Local energies for hard-core bosons on a sawtooth ring of four triangles

The bonds ⟨ij⟩ are 1–2, 1–3, 1–7, 1–8, 2–3, 3–4, 3–5, 4–5, 5–6, 5–7, 6–7, 7–8. N bosons, at most one to a site, have H = Σ [V nᵢnⱼ − t(bᵢ†bⱼ + bⱼ†bᵢ)]. Enclose the lowest eigenvalue E₀ for
  (a) N = 2; t = 3; V = 6 on 1–3, 1–7, 3–5, 5–7 and 1 elsewhere
  (b) N = 2; t = 1; V = 2
  (c) N = 2; t = 1; V = −2

Bounds are rounded outwards (lower ones down, upper ones up). Percentages come from the rounded numbers as printed.

(a) No off-diagonal element is positive, so by Perron–Frobenius some ground state is nonnegative and has every symmetry. Up to the site permutations (1 3 5 7)(2 4 6 8) and (1 3)(4 8)(5 7), the amplitudes (with their weights) are ψ₁ on 11000000 (8), ψ₂ on 10100000 (4), ψ₃ on 10010000 (8), ψ₄ on 10001000 (2), ψ₅ on 01010000 (4), ψ₆ on 01000100 (2). The weight w counts the configurations that share an amplitude. H is symmetric for the squared norm Σ wψ², and ⟨H⟩ = Σ wψ(Hψ)/Σ wψ². On the amplitudes, H acts as
  (Hψ)₁ = −2ψ₁ − 3ψ₂ − 3ψ₃ − 3ψ₅
  (Hψ)₂ = −6ψ₁ + 6ψ₂ − 6ψ₃ − 6ψ₄
  (Hψ)₃ = −3ψ₁ − 3ψ₂ − 3ψ₃ − 3ψ₄ − 3ψ₅ − 3ψ₆
  (Hψ)₄ = −12ψ₂ − 12ψ₃
  (Hψ)₅ = −6ψ₁ − 6ψ₃
  (Hψ)₆ = −12ψ₃
The row sums are −11, −12, −18, −24, −12, −12, so E₀ ≥ −24 (Gershgorin).

For any positive ψ, the lowest level is a weighted average of the entry-by-entry ratios Hψ/ψ, as the overlap of ψ with that nonnegative ground state shows. So the least ratio is a lower bound (Barta), while ⟨H⟩ is an upper bound. ψ = (2, 3, 4, 5, 3, 3) gives Hψ = (−34, −48, −60, −84, −36, −48), with ratios −17, −16, −15, −16.8, −12, −16. The least gives E₀ ≥ −17, and ⟨H⟩ = (−544 − 576 − 1920 − 840 − 432 − 288)/(32 + 36 + 128 + 50 + 36 + 18) = −46/3 ≤ −15.3333.

ψ = (7, 11, 13, 19, 8, 10) gives Hψ = (−110, −168, −204, −288, −120, −156), with ratios of about −15.71, −15.27, −15.69, −15.16, −15, −15.6. The least gives E₀ ≥ −110/7 ≥ −15.7143, and ⟨H⟩ = (−6160 − 7392 − 21216 − 10944 − 3840 − 3120)/(392 + 484 + 1352 + 722 + 256 + 200) ≤ −15.4644.

ψ = (34, 52, 63, 89, 38, 49) gives Hψ = (−527, −804, −975, −1380, −582, −756), with ratios of about −15.5, −15.46, −15.48, −15.51, −15.32, −15.43. The least gives E₀ ≥ −1380/89 ≥ −15.5057, and ⟨H⟩ = (−143344 − 167232 − 491400 − 245640 − 88464 − 74088)/(9248 + 10816 + 31752 + 15842 + 5776 + 4802) ≤ −15.4681.

Hence −15.5057 ≤ E₀ ≤ −15.4681, a gap of 0.24% of the trial energy's depth below the best unsymmetrized configuration (at 0). Numerically (uncertified) E₀ ≈ −15.4683, so the lower bound has over 99% of the slack.

(b) Now
  (Hψ)₁ = ψ₁ − ψ₂ − ψ₃ − ψ₅
  (Hψ)₂ = −2ψ₁ + 2ψ₂ − 2ψ₃ − 2ψ₄
  (Hψ)₃ = −ψ₁ − ψ₂ − ψ₃ − ψ₄ − ψ₅ − ψ₆
  (Hψ)₄ = −4ψ₂ − 4ψ₃
  (Hψ)₅ = −2ψ₁ − 2ψ₃
  (Hψ)₆ = −4ψ₃
The row sums are −2, −4, −6, −8, −4, −4, so E₀ ≥ −8.

ψ = (2, 4, 4, 6, 3, 3) gives Hψ = (−9, −16, −22, −32, −12, −16), with ratios of about −4.5, −4, −5.5, −5.33, −4, −5.33. The least gives E₀ ≥ −11/2 = −5.5, and ⟨H⟩ = (−144 − 256 − 704 − 384 − 144 − 96)/(32 + 64 + 128 + 72 + 36 + 18) = −864/175 ≤ −4.9371.

ψ = (2, 4, 5, 7, 3, 4) gives Hψ = (−10, −20, −25, −36, −14, −20), with ratios of about −5, −5, −5, −5.14, −4.67, −5. The least gives E₀ ≥ −36/7 ≥ −5.1429, and ⟨H⟩ = (−160 − 320 − 1000 − 504 − 168 − 160)/(32 + 64 + 200 + 98 + 36 + 32) = −1156/231 ≤ −5.0043.

ψ = (17, 35, 43, 62, 24, 35) gives Hψ = (−85, −174, −216, −312, −120, −172), with ratios of about −5, −4.97, −5.02, −5.03, −5, −4.91. The least gives E₀ ≥ −156/31 ≥ −5.0323, and ⟨H⟩ = (−11560 − 24360 − 74304 − 38688 − 11520 − 12040)/(2312 + 4900 + 14792 + 7688 + 2304 + 2450) ≤ −5.0070.

Hence −5.0323 ≤ E₀ ≤ −5.0070, a gap of 0.51% of the trial energy's depth below the best unsymmetrized configuration (at 0). Numerically E₀ ≈ −5.0072, so the lower bound has over 99% of the slack.

(c) Now
  (Hψ)₁ = −3ψ₁ − ψ₂ − ψ₃ − ψ₅
  (Hψ)₂ = −2ψ₁ − 2ψ₂ − 2ψ₃ − 2ψ₄
  (Hψ)₃ = −ψ₁ − ψ₂ − ψ₃ − ψ₄ − ψ₅ − ψ₆
  (Hψ)₄ = −4ψ₂ − 4ψ₃
  (Hψ)₅ = −2ψ₁ − 2ψ₃
  (Hψ)₆ = −4ψ₃
The row sums are −6, −8, −6, −8, −4, −4, so E₀ ≥ −8.

ψ = (3, 5, 3, 5, 2, 2) gives Hψ = (−19, −32, −20, −32, −12, −12), with ratios of about −6.33, −6.4, −6.67, −6.4, −6, −6. The least gives E₀ ≥ −20/3 ≥ −6.6667, and ⟨H⟩ = (−456 − 640 − 480 − 320 − 96 − 48)/(72 + 100 + 72 + 50 + 16 + 8) = −340/53 ≤ −6.4150.

ψ = (8, 13, 8, 13, 5, 5) gives Hψ = (−50, −84, −52, −84, −32, −32), with ratios of about −6.25, −6.46, −6.5, −6.46, −6.4, −6.4. The least gives E₀ ≥ −13/2 = −6.5, and ⟨H⟩ = (−3200 − 4368 − 3328 − 2184 − 640 − 320)/(512 + 676 + 512 + 338 + 100 + 50) = −3510/547 ≤ −6.4168.

ψ = (46, 79, 49, 80, 30, 31) gives Hψ = (−296, −508, −315, −512, −190, −196), with ratios of about −6.43, −6.43, −6.43, −6.4, −6.33, −6.32. The least gives E₀ ≥ −148/23 ≥ −6.4348, and ⟨H⟩ = (−108928 − 160528 − 123480 − 81920 − 22800 − 12152)/(16928 + 24964 + 19208 + 12800 + 3600 + 1922) ≤ −6.4189.

Hence −6.4348 ≤ E₀ ≤ −6.4189, a gap of 0.36% of the trial energy's depth below the best unsymmetrized configuration (at −2). Numerically E₀ ≈ −6.4191, so the lower bound has 99% of the slack.